Lehmann's bounds on four ¹Σ⁺ levels of BH₃⁶⁺ (line, R = 2 bohr)

Two electrons move in the continuum around fixed nuclei: B, H(1), H(2) and H(3) lie on a line in that order, with spacing R, where R = 2. In atomic units Ĥ = h₁ + h₂ + 1/r₁₂, with h = −∇²/2 − 5/r_B − 1/r_H(1) − 1/r_H(2) − 1/r_H(3). Energies omit the nuclear repulsion, 2·1/2 + 5/2 + 1/4 + 5/4 + 5/6 ≈ 5.833. The point group is C∞v, of whose rotations about the z axis only multiples of 45° are used to sort the states. In the sector ¹Σ⁺ (totally symmetric), the levels are E₀ ≤ E₁ ≤ …, with each multiplet counted once. Enclose the lowest few together.

Energy bounds are rounded outwards (lower ones and ρ down, upper ones up), and certified gaps are rounded up. Heights above E₀ and their percentages come from the printed bounds.

The states of h below −1.33 are counted by the eigenvalues above 1 of its Birman–Schwinger kernel. Expanding that in 2024 Sturmians, with a bound on the rest, shows that eigenvalue number 32 is at most 0.995, so there are only 31: 11×σ + 6×π + 3×δ + φ. Gaussian orbitals |i⟩ approximate those, and 3×π + 6×σ + δ more allow for correlation. Bounds on their residuals prove h ≥ Σ eᵢ|i⟩⟨i| − 1.33(1 − P), where P projects on all 45. These are the main ones used below, with their radius about the centre of charge, their mean inverse distance from each kind of centre (which shows where they sit) and their e:

orbital | √⟨r²⟩ | ⟨1/r_B⟩ | ⟨1/r_H(1)⟩ | ⟨1/r_H(2)⟩ | ⟨1/r_H(3)⟩ | e
1σ | 1.54 | 5.01 | 0.50 | 0.25 | 0.17 | −13.449
2σ | 1.22 | 1.14 | 0.83 | 0.32 | 0.19 | −4.353
3σ | 2.30 | 1.28 | 0.38 | 0.22 | 0.15 | −3.878
4σ | 1.6 | 0.62 | 1.17 | 0.58 | 0.27 | −3.138
5σ | 2.8 | 0.35 | 0.61 | 1.04 | 0.51 | −2.540
6σ | 2.6 | 0.55 | 0.46 | 0.31 | 0.22 | −2.235
7σ | 3.7 | 0.59 | 0.27 | 0.18 | 0.14 | −1.962

Without repulsion a configuration has its bare energy, the sum of its e. A state with an electron outside P is only known to lie above −13.449 − 1.33 = −14.779, a ceiling on every bound from these orbitals. Bazley's projection restores part of the repulsion: by Cauchy–Schwarz, 1/r₁₂ is at least the operator that is (Q r₁₂ Q)⁻¹ on a set Q of configurations and 0 elsewhere, so that replacement lowers every level.

Alone in Q, a configuration is lifted by 1/⟨r₁₂⟩, which is less than its true ⟨1/r₁₂⟩, while the others stay at their bare energies. The lowest few are:

sector | configuration | bare | ⟨r₁₂⟩ | bare + 1/⟨r₁₂⟩ | ⟨1/r₁₂⟩
¹Σ⁺ | (1σ)² | −13.449 − 13.449 = −26.898 | 0.4365 | −24.61 | 3.13
¹Σ⁺ | 1σ 2σ | −13.449 − 4.353 = −17.802 | 1.223 | −16.98 | 1.13
¹Σ⁺ | 1σ 3σ | −13.449 − 3.878 = −17.327 | 1.122 | −16.44 | 1.24
¹Σ⁺ | 1σ 4σ | −13.449 − 3.138 = −16.587 | 2.324 | −16.16 | 0.619
¹Σ⁺ | 1σ 5σ | −13.449 − 2.540 = −15.989 | 3.810 | −15.73 | 0.355
¹Σ⁺ | 1σ 6σ | −13.449 − 2.235 = −15.684 | 2.472 | −15.28 | 0.538
¹Σ⁺ | 1σ 7σ | −13.449 − 1.962 = −15.411 | 2.439 | −15.00 | 0.581

That projection supplies a ρ ≤ Eₙ. Take the lowest n Ritz functions ψ of K correlated Gaussians, with upper bounds λ and residuals r = (Ĥ − λ)ψ. If their matrix of (Ĥ − x)(Ĥ − ρ) has k negative eigenvalues, then at least k levels lie between x and ρ, so Eₙ₋ₖ > x. That is Lehmann's bound. Even with half its kinetic energy, h is certified to stay above −30. So with T the electrons' kinetic energy and any s > 0, Ĥ + c ≥ (T + s)/2 for c = 60 + s/2. Dividing the product by Ĥ + c gives a weighted bound, in which (ρ + c)μ takes the place of ‖r‖² when x is near λ, for a certified μ ≥ 2⟨r|(T + s)⁻¹|r⟩. For comparison, "one by one" estimates the gap from applying that to single functions from the top down, each taking as its ρ the better of the result for the level above and Bazley's bound on it.

¹Σ⁺ has 17·18/2 (σ⊗σ) + 9·10/2 (π⊗π) + 4·5/2 (δ⊗δ) + 1·2/2 (φ⊗φ) = 209 configurations. With Q made from the lowest orbitals:

orbitals | size of Q | E₀ ≥ | E₁ ≥ | E₂ ≥ | E₃ ≥ | E₄ ≥
1 | 1 | −24.608 | −17.802 | −17.327 | −16.587 | −15.989
2 | 3 | −24.583 | −17.327 | −16.972 | −16.587 | −15.989
4 | 4 | −24.578 | −17.327 | −16.969 | −16.587 | −15.989
5 | 7 | −24.541 | −16.969 | −16.587 | −16.400 | −15.989
7 | 16 | −24.532 | −16.942 | −16.401 | −16.079 | −15.684
12 | 25 | −24.525 | −16.931 | −16.397 | −16.079 | −15.666
18 | 47 | −24.514 | −16.926 | −16.366 | −16.073 | −15.651
31 | 94 | −24.510 | −16.922 | −16.364 | −16.068 | −15.645
38 | 148 | −24.439 | −16.894 | −16.312 | −16.046 | −15.625
45 | 209 | −24.116 | −16.854 | −16.242 | −16.024 | −15.606

Take n = 4, ρ = −15.606, s = 20 and c = 70. In brackets is each Ritz value's gap to its weighted lower bound, with both rounded outwards:

K | λ₀ | λ₁ | λ₂ | λ₃ | seconds
8 | −23.387 (no bound) | −16.296 (no bound) | −15.691 (no bound) | −15.423 (no bound) | 0.3
16 | −23.815 (23.420) | −16.657 (17.093) | −16.066 (9.927) | −15.758 (8.782) | 0.7
32 | −23.850 (0.795) | −16.770 (7.316) | −16.161 (2.817) | −15.924 (2.525) | 1.5
64 | −23.864 (0.026) | −16.796 (1.043) | −16.176 (0.934) | −15.969 (0.716) | 4.3
128 | −23.8653 (0.0029) | −16.799 (0.033) | −16.178 (0.047) | −15.976 (0.220) | 16
256 | −23.86546 (0.00056) | −16.8001 (0.0054) | −16.1791 (0.0096) | −15.977 (0.030) | 50

At K = 256, the certified gaps compare with the estimates from the matrix's diagonal alone:

level | ‖r‖²/(ρ − λ) | unweighted gap | μ(ρ + c)/(ρ − λ) | weighted gap | one by one
E₀ | 8.92/8.25946 ≈ 1.1 | 11 | 8.38×10⁻⁵·54.394/8.25946 ≈ 0.00055 | 0.00056 | 0.00063
E₁ | 5.90/1.1941 ≈ 4.9 | 11 | 0.000115·54.394/1.1941 ≈ 0.0052 | 0.0054 | 0.010
E₂ | 6.38/0.5731 ≈ 11 | 8.7 | 9.98×10⁻⁵·54.394/0.5731 ≈ 0.0095 | 0.0096 | 0.031
E₃ | 6.92/0.371 ≈ 19 | 5.8 | 0.000197·54.394/0.371 ≈ 0.029 | 0.030 | 0.029

Unweighted, λ − ‖r‖²/(ρ − λ) is lower for the top function (about −34.98) than for the first (−24.97), and counting down from ρ gives the lowest bound to E₀.

level | leading configurations (uncertified) | best enclosure | height above E₀
E₀ | (1σ)² 98% | [−23.86602, −23.86546] | —
E₁ | 1σ 2σ 88%, 1σ 4σ 9% | [−16.8055, −16.8001] | [7.05996, 7.06592] (±0.042%)
E₂ | 1σ 3σ 91% | [−16.1887, −16.1791] | [7.67676, 7.68692] (±0.066%)
E₃ | 1σ 4σ 69%, 1σ 5σ 20% | [−16.007, −15.977] | [7.85846, 7.88902] (±0.19%)